A Schur complement for the quantum dimer model on a strip of six triangles

The bonds ⟨ij⟩ are 1–2, 1–3, 2–3, 2–4, 3–4, 3–5, 4–5, 4–6, 5–6, 5–7, 6–7, 6–8, 7–8. The states are the coverings of all sites by disjoint bonds. Each way of re-pairing two dimers has amplitude −t, and adds v to the energy of the covering that allows it. Enclose the lowest eigenvalue E₀ for
  (a) t = 1; v = 3
  (b) t = 3; v = −1
  (c) t = 3; v = −4
  (d) t = 2; v = −1

Bounds, including intermediate ones, are rounded outwards (lower ones down, upper ones up). Percentages come from the rounded numbers as printed.

(a) No off-diagonal element is positive, so by Perron–Frobenius some ground state is nonnegative and has every symmetry. Up to the site permutation (1 8)(2 7)(3 6)(4 5), the amplitudes (with their weights) are ψ₁ on [1–2 3–4 5–6 7–8] (1), ψ₂ on [1–2 3–4 5–7 6–8] (2), ψ₃ on [1–2 3–5 4–6 7–8] (1), ψ₄ on [1–3 2–4 5–7 6–8] (1). The weight w counts the configurations that share an amplitude. H is symmetric for the squared norm Σ wψ², and ⟨H⟩ = Σ wψ(Hψ)/Σ wψ². On the amplitudes, H acts as
  (Hψ)₁ = 9ψ₁ − 2ψ₂ − ψ₃
  (Hψ)₂ = −ψ₁ + 6ψ₂ − ψ₄
  (Hψ)₃ = −ψ₁ + 3ψ₃
  (Hψ)₄ = −2ψ₂ + 6ψ₄

Single out ψ₃, which has the lowest diagonal entry. Call its index a, and write Hₐₖ for the coefficient of ψₖ in (Hψ)ₐ. The block Q of the other amplitudes has no positive off-diagonal element. So for any positive vector u, it exceeds the diagonal matrix of the ratios dₖ = (Qu)ₖ/uₖ by a sum of squares. Eliminating those amplitudes then proves H ≥ E, if E is below every dₖ and Σₖ HₐₖHₖₐ/(dₖ − E) ≤ Hₐₐ − E. With u = (1, …, 1) the ratios are 7, 4, 4, and E = 2.76 passes:
  1/(7 − 2.76) ≤ 0.2359 ≤ 3 − 2.76 = 0.24.

With u = (2, 1, 1) the ratios are 8, 3, 4, and E = 2.8 passes:
  1/(8 − 2.8) ≤ 0.1924 ≤ 3 − 2.8 = 0.2.

For an upper bound, ψ = (5, 2, 27, 1) has Hψ = (14, 6, 76, 2) and ⟨H⟩ = (70 + 24 + 2052 + 2)/(25 + 8 + 729 + 1) = 2148/763 ≤ 2.8153. Second-order perturbation theory, Hₐₐ − Σₖ HₐₖHₖₐ/(Hₖₖ − Hₐₐ), gives 3 − 1/6 ≈ 2.833, provably too high.

Hence 2.8 ≤ E₀ ≤ 2.8153, a gap of 8.3% of the trial energy's depth below the best unsymmetrized configuration (at 3). Numerically (uncertified) E₀ ≈ 2.8149, so the lower bound has 97% of the slack.

(b) Now
  (Hψ)₁ = −3ψ₁ − 6ψ₂ − 3ψ₃
  (Hψ)₂ = −3ψ₁ − 2ψ₂ − 3ψ₄
  (Hψ)₃ = −3ψ₁ − ψ₃
  (Hψ)₄ = −6ψ₂ − 2ψ₄

Single out ψ₁. With u = (1, …, 1) the ratios are −5, −1, −8, and E = −8.84 passes:
  18/(−5 + 8.84) + 9/(−1 + 8.84) ≤ 5.8355 ≤ −3 + 8.84 = 5.84.

With u = (30, 16, 27) the ratios are −47/10, −1, −26/3, and E = −8.69 passes:
  18/(−47/10 + 8.69) + 9/(−1 + 8.69) ≤ 5.6817 ≤ −3 + 8.69 = 5.69.

For an upper bound, ψ = (11, 8, 4, 7) has Hψ = (−93, −70, −37, −62) and ⟨H⟩ = (−1023 − 1120 − 148 − 434)/(121 + 128 + 16 + 49) = −2725/314 ≤ −8.6783. Second-order perturbation theory gives −3 − 18 − 9/2 = −25.5, provably too low.

Hence −8.69 ≤ E₀ ≤ −8.6783, a gap of 0.21% of the trial energy's depth below the best unsymmetrized configuration (at −3). Numerically E₀ ≈ −8.6831, so the lower bound has 59% of the slack.

(c) Now
  (Hψ)₁ = −12ψ₁ − 6ψ₂ − 3ψ₃
  (Hψ)₂ = −3ψ₁ − 8ψ₂ − 3ψ₄
  (Hψ)₃ = −3ψ₁ − 4ψ₃
  (Hψ)₄ = −6ψ₂ − 8ψ₄

Single out ψ₁. With u = (1, …, 1) the ratios are −11, −4, −14, and E = −16.2 passes:
  18/(−11 + 16.2) + 9/(−4 + 16.2) ≤ 4.1993 ≤ −12 + 16.2 = 4.2.

With u = (6, 3, 5) the ratios are −21/2, −4, −76/5, and E = −16.02 passes:
  18/(−21/2 + 16.02) + 9/(−4 + 16.02) ≤ 4.0097 ≤ −12 + 16.02 = 4.02.

For an upper bound, ψ = (15, 8, 4, 6) has Hψ = (−240, −127, −61, −96) and ⟨H⟩ = (−3600 − 2032 − 244 − 576)/(225 + 128 + 16 + 36) = −6452/405 ≤ −15.9308. Second-order perturbation theory gives −12 − 9/2 − 9/8 = −17.625, provably too low.

Hence −16.02 ≤ E₀ ≤ −15.9308, a gap of 2.3% of the trial energy's depth below the best unsymmetrized configuration (at −12). Numerically E₀ ≈ −15.9325, so the lower bound has 98% of the slack.

(d) Now
  (Hψ)₁ = −3ψ₁ − 4ψ₂ − 2ψ₃
  (Hψ)₂ = −2ψ₁ − 2ψ₂ − 2ψ₄
  (Hψ)₃ = −2ψ₁ − ψ₃
  (Hψ)₄ = −4ψ₂ − 2ψ₄

Single out ψ₁. With u = (1, …, 1) the ratios are −4, −1, −6, and E = −6.69 passes:
  8/(−4 + 6.69) + 4/(−1 + 6.69) ≤ 3.6770 ≤ −3 + 6.69 = 3.69.

With u = (17, 9, 15) the ratios are −64/17, −1, −98/15, and E = −6.57 passes:
  8/(−64/17 + 6.57) + 4/(−1 + 6.57) ≤ 3.5699 ≤ −3 + 6.57 = 3.57.

For an upper bound, ψ = (11, 8, 4, 7) has Hψ = (−73, −52, −26, −46) and ⟨H⟩ = (−803 − 832 − 104 − 322)/(121 + 128 + 16 + 49) = −2061/314 ≤ −6.5636. Second-order perturbation theory gives −3 − 8 − 2 = −13, provably too low.

Hence −6.57 ≤ E₀ ≤ −6.5636, a gap of 0.18% of the trial energy's depth below the best unsymmetrized configuration (at −3). Numerically E₀ ≈ −6.56428, so the lower bound has 89% of the slack.